Sobolev-type inequalities for a Coulomb-plus-quadratic potential in two dimensions

(a) A particle in two dimensions has H = −∇² + V with V = 2r² − 2/r (ħ²/2m = 1). E₀ is its lowest energy with angular momentum ℓ = 3. Bound E₀ from below by integrals over the classically allowed region.
(b) As in (a), with V = 2r² − 10/r.
(c) As in (a), with V = 2r² − 16/r.

Bounds are rounded outwards (lower ones down, upper ones up), and integrals are rounded up. Gaps and percentages come from the rounded numbers as printed.

(a) Writing ψ = r³e^(3iθ)f(r) makes f a radial function in 8 dimensions, with ∇²f = f″ + 7f′/r and weight r⁷.

On the line, a well −v binds with energy at most κ², where κ^(2p − 1) = Cₚ∫vᵖ, C₁ = 1/2, C₂ = 3/16 and C₃ = 5/36 (Keller's sharp form of Sobolev's inequality). In the variable ln r, H ≥ μ says that the well r²(μ − V) binds with κ ≤ 3. V increases, so for μ = V(R) it is enough that Cₚ∫r^(2p − 1)(μ − V)ᵖ dr over (0, R) is at most 3^(2p − 1).

With r = Rs, μ − V = a(1 − s²) + b(1/s − 1), where a = 2R² and b = 2/R. Let Iₚ = ∫r^(2p − 1)(μ − V)ᵖ over (0, R).

I₁ = R²(a/4 + b/2) = R⁴/2 + R. At R = 1.7, with each term rounded up, that is at most 4.177 + 1.7 = 5.877, within the allowed 6, so E₀ ≥ 2·1.7² − 2/1.7 = 3913/850 > 4.603.

I₂ = R⁴(a²/24 + ab/10 + b²/12) = R⁸/6 + 2R⁵/5 + R²/3. At R = 2.27, with each term rounded up, that is at most 117.6 + 24.2 + 1.8 = 143.6, within the allowed 144, so E₀ ≥ 2·2.27² − 2/2.27 > 9.424.

I₃ = R⁶(a³/120 + 11a²b/420 + 9ab²/280 + b³/60) = R¹²/15 + 22R⁹/105 + 9R⁶/35 + 2R³/15. At R = 2.28, with each term rounded up, that is at most 1316 + 349 + 37 + 2 = 1704, within the allowed 8748/5, so E₀ ≥ 2·2.28² − 2/2.28 > 9.519.

Upper bound. The mean energy of any trial state is at least E₀. The state f = e^(−a²r²/2) has ⟨rⁿ⁺²⟩/⟨rⁿ⟩ = (n + 8)/(2a²) and ⟨r⟩ = 35√π/(32a), and kinetic energy 4a². So ⟨H⟩ = 4a² + 8/a² − 5√π·a/8, which has a minimum near a = 1.23, and a = 31/25 gives E₀ ≤ 3844/625 + 5000/961 − 31√π/40 < 9.980.

So 9.519 ≤ E₀ ≤ 9.980, a gap of 7.7% of the kinetic energy (6.01). Numerically (uncertified) E₀ ≈ 9.9735. On the same scale the lower bounds 4.603, 9.424 and 9.519 miss it by 89%, 9.1% and 7.6%, and the upper by 0.11%.

(b) With r = Rs, μ − V = a(1 − s²) + b(1/s − 1), where a = 2R² and b = 10/R.

I₁ = R²(a/4 + b/2) = R⁴/2 + 5R. At R = 1, with each term rounded up, that is at most 0.5 + 5 = 5.5, within the allowed 6, so E₀ ≥ 2 − 10 = −8.

I₂ = R⁴(a²/24 + ab/10 + b²/12) = R⁸/6 + 2R⁵ + 25R²/3. At R = 2, with each term rounded up, that is at most 42.7 + 64 + 33.4 = 140.1, within the allowed 144, so E₀ ≥ 2·2² − 10/2 = 3.

I₃ = R⁶(a³/120 + 11a²b/420 + 9ab²/280 + b³/60) = R¹²/15 + 22R⁹/21 + 45R⁶/7 + 50R³/3. At R = 2.06, with each term rounded up, that is at most 390 + 700 + 492 + 146 = 1728, within the allowed 8748/5, so E₀ ≥ 2·2.06² − 10/2.06 > 3.63.

Upper bound. The state f = e^(−a²r²/2) has ⟨rⁿ⁺²⟩/⟨rⁿ⟩ = (n + 8)/(2a²) and ⟨r⟩ = 35√π/(32a), and kinetic energy 4a². So ⟨H⟩ = 4a² + 8/a² − 25√π·a/8, which has a minimum near a = 1.41, and a = 7/5 gives E₀ ≤ 196/25 + 200/49 − 35√π/8 < 4.17.

So 3.63 ≤ E₀ ≤ 4.17, a gap of 6.7% of the kinetic energy (8.04). Numerically (uncertified) E₀ ≈ 4.076. On the same scale the lower bounds −8.00, 3.00 and 3.63 miss it by 150%, 13% and 5.5%, and the upper by 1.2%.

(c) With r = Rs, μ − V = a(1 − s²) + b(1/s − 1), where a = 2R² and b = 16/R.

I₁ = R²(a/4 + b/2) = R⁴/2 + 8R. At R = 0.7, with each term rounded up, that is at most 0.121 + 5.6 = 5.721, within the allowed 6, so E₀ ≥ 2·0.7² − 16/0.7 = −7657/350 > −21.878.

I₂ = R⁴(a²/24 + ab/10 + b²/12) = R⁸/6 + 16R⁵/5 + 64R²/3. At R = 1.78, with each term rounded up, that is at most 16.8 + 57.2 + 67.6 = 141.6, within the allowed 144, so E₀ ≥ 2·1.78² − 16/1.78 > −2.652.

I₃ = R⁶(a³/120 + 11a²b/420 + 9ab²/280 + b³/60) = R¹²/15 + 176R⁹/105 + 576R⁶/35 + 1024R³/15. At R = 1.87, with each term rounded up, that is at most 122 + 469 + 704 + 447 = 1742, within the allowed 8748/5, so E₀ ≥ 2·1.87² − 16/1.87 > −1.563.

Upper bound. Take f = φ = r e^(−17r/4), so that f′/φ = 1/r − 17/4. Averaging over the normalized φ², ⟨rⁿ⁺¹⟩/⟨rⁿ⟩ = 2(n + 10)/17, so ⟨1/r²⟩ = 289/288, ⟨1/r⟩ = 17/18 and ⟨r²⟩ = 440/289. Then
  kinetic = ⟨289/16 − 17/(2r) + 1/r²⟩ = 289/16 − 289/36 + 289/288 = 3179/288
  potential = ⟨2r² − 16/r⟩ = 880/289 − 136/9 = −31384/2601
and E₀ ≤ 3179/288 − 31384/2601 < −1.027.

So −1.563 ≤ E₀ ≤ −1.027, a gap of 5.1% of the kinetic energy (10.5). Numerically (uncertified) E₀ ≈ −1.0716. On the same scale the lower bounds −21.878, −2.652 and −1.563 miss it by 198%, 15% and 4.7%, and the upper by 0.42%.